Five strictly correlated electrons in a row of two model atoms

On a continuous line, the density ρ is a sum of normalized peaks, with weights 1.75 for exp(−1.5|x|) and 3.25 for exp(−1.5|x − 4|). Pairs at distance d repel with w = 1/d. V is the least mean repulsion of any plan, a joint distribution of the five positions with density ρ.

Bounds on the repulsion are rounded outwards (lower ones down, upper ones up), but the terms of a sum to the nearest. Gaps come from the printed numbers.

Let N(x) be the mean number to the left of x. For falling, convex w, Seidl's plan is optimal (Colombo, De Pascale and Di Marino): draw t uniformly from (0, 1), and put the electrons where N(x) = t, t + 1, t + 2, t + 3 and t + 4. It keeps the count in every interval as steady as whole numbers allow. Here the electrons' territories meet at x = 0.10, 2.79, 3.83 and 4.32.

To bound its energy, cut t into K equal slices. Since w is convex, a pair's mean repulsion in a slice is at least w at its mean distance (Jensen), and at most the chord of w there, drawn across all distances that the positions' ranges allow (w at the least, if they are unbounded). For K = 5, with the chords from unrounded positions:
t | ranges of the positions | mean positions | repulsion ≥ | ≤
0 to 0.2 | −∞ to −0.99, 0.10 to 0.30, 2.79 to 3.16, 3.83 to 3.93, 4.32 to 4.47 | −1.65, 0.20, 2.99, 3.88, 4.40 | 0.541 + 0.216 + 0.181 + 0.165 + 0.358 + 0.272 + 0.238 + 1.124 + 0.709 + 1.923 ≥ 5.72 | 6.44
0.2 to 0.4 | −0.99 to −0.52, 0.30 to 0.59, 3.16 to 3.39, 3.93 to 4.01, 4.47 to 4.67 | −0.729, 0.437, 3.282, 3.969, 4.565 | 0.858 + 0.249 + 0.213 + 0.189 + 0.351 + 0.283 + 0.242 + 1.456 + 0.779 + 1.678 ≥ 6.29 | 6.61
0.4 to 0.6 | −0.52 to −0.25, 0.59 to 1.09, 3.39 to 3.57, 4.01 to 4.10, 4.67 to 4.94 | −0.381, 0.814, 3.487, 4.055, 4.791 | 0.837 + 0.259 + 0.225 + 0.193 + 0.374 + 0.309 + 0.251 + 1.761 + 0.767 + 1.359 ≥ 6.33 | 6.65
0.6 to 0.8 | −0.25 to −0.06, 1.09 to 2.07, 3.57 to 3.71, 4.10 to 4.20, 4.94 to 5.40 | −0.154, 1.542, 3.644, 4.150, 5.140 | 0.590 + 0.263 + 0.232 + 0.189 + 0.476 + 0.383 + 0.278 + 1.976 + 0.668 + 1.010 ≥ 6.06 | 6.44
0.8 to 1 | −0.06 to 0.10, 2.07 to 2.79, 3.71 to 3.83, 4.20 to 4.32, 5.40 to ∞ | 0.017, 2.474, 3.770, 4.262, 6.064 | 0.407 + 0.266 + 0.236 + 0.165 + 0.772 + 0.559 + 0.279 + 2.033 + 0.436 + 0.555 ≥ 5.70 | 6.67

Averaging over the slices, with the last upper bound standing for V in gap/V:
K | V ≥ | V ≤ | gap/V | time
1 | 5.57 | no bound | – | 0.01 s
2 | 5.86 | 9.41 | 58% | 0.02 s
5 | 6.020 | 6.562 | 8.9% | 0.02 s
20 | 6.067 | 6.113 | 0.76% | 0.09 s
100 | 6.0718 | 6.0754 | 0.059% | 0.4 s
500 | 6.07220 | 6.07257 | 0.0061% | 2 s

The dual certificate is the Kantorovich potential u, whose slope at x is the leftward force from the other electrons when one is at x. With u(−∞) = 0, uncertified and from unrounded positions:
x | ρ | N(x) | the others | u′ | u
−2 | 0.066 | 0.044 | 0.1, 2.9, 3.8, 4.4 | 0.31 | 1.01
−1 | 0.29 | 0.196 | 0.3, 3.1, 3.9, 4.5 | 0.73 | 1.50
0 | 1.3 | 0.879 | 2.4, 3.8, 4.2, 5.7 | 0.33 | 2.27
1 | 0.32 | 1.573 | −0.3, 3.5, 4.1, 4.9 | −0.28 | 1.96
2 | 0.19 | 1.787 | −0.1, 3.7, 4.2, 5.4 | 0.41 | 2.03
3 | 0.56 | 2.103 | −1.4, 0.2, 3.9, 4.4 | 1.63 | 2.94
4 | 2.4 | 3.373 | −0.6, 0.5, 3.4, 4.6 | −0.15 | 5.72
5 | 0.54 | 4.637 | −0.2, 1.2, 3.6, 4.1 | −1.90 | 2.65
6 | 0.12 | 4.919 | 0.0, 2.6, 3.8, 4.3 | −0.65 | 1.52
7 | 0.027 | 4.982 | 0.1, 2.7, 3.8, 4.3 | −0.31 | 1.07

Moving the peaks, with their shapes fixed (K = 200):
centres | V ≥ | V ≤
0, 2 | 8.0304 | 8.0319
0, 3 | 6.7201 | 6.7215
0, 6 | 5.4987 | 5.5000
0, 8 | 5.2443 | 5.2456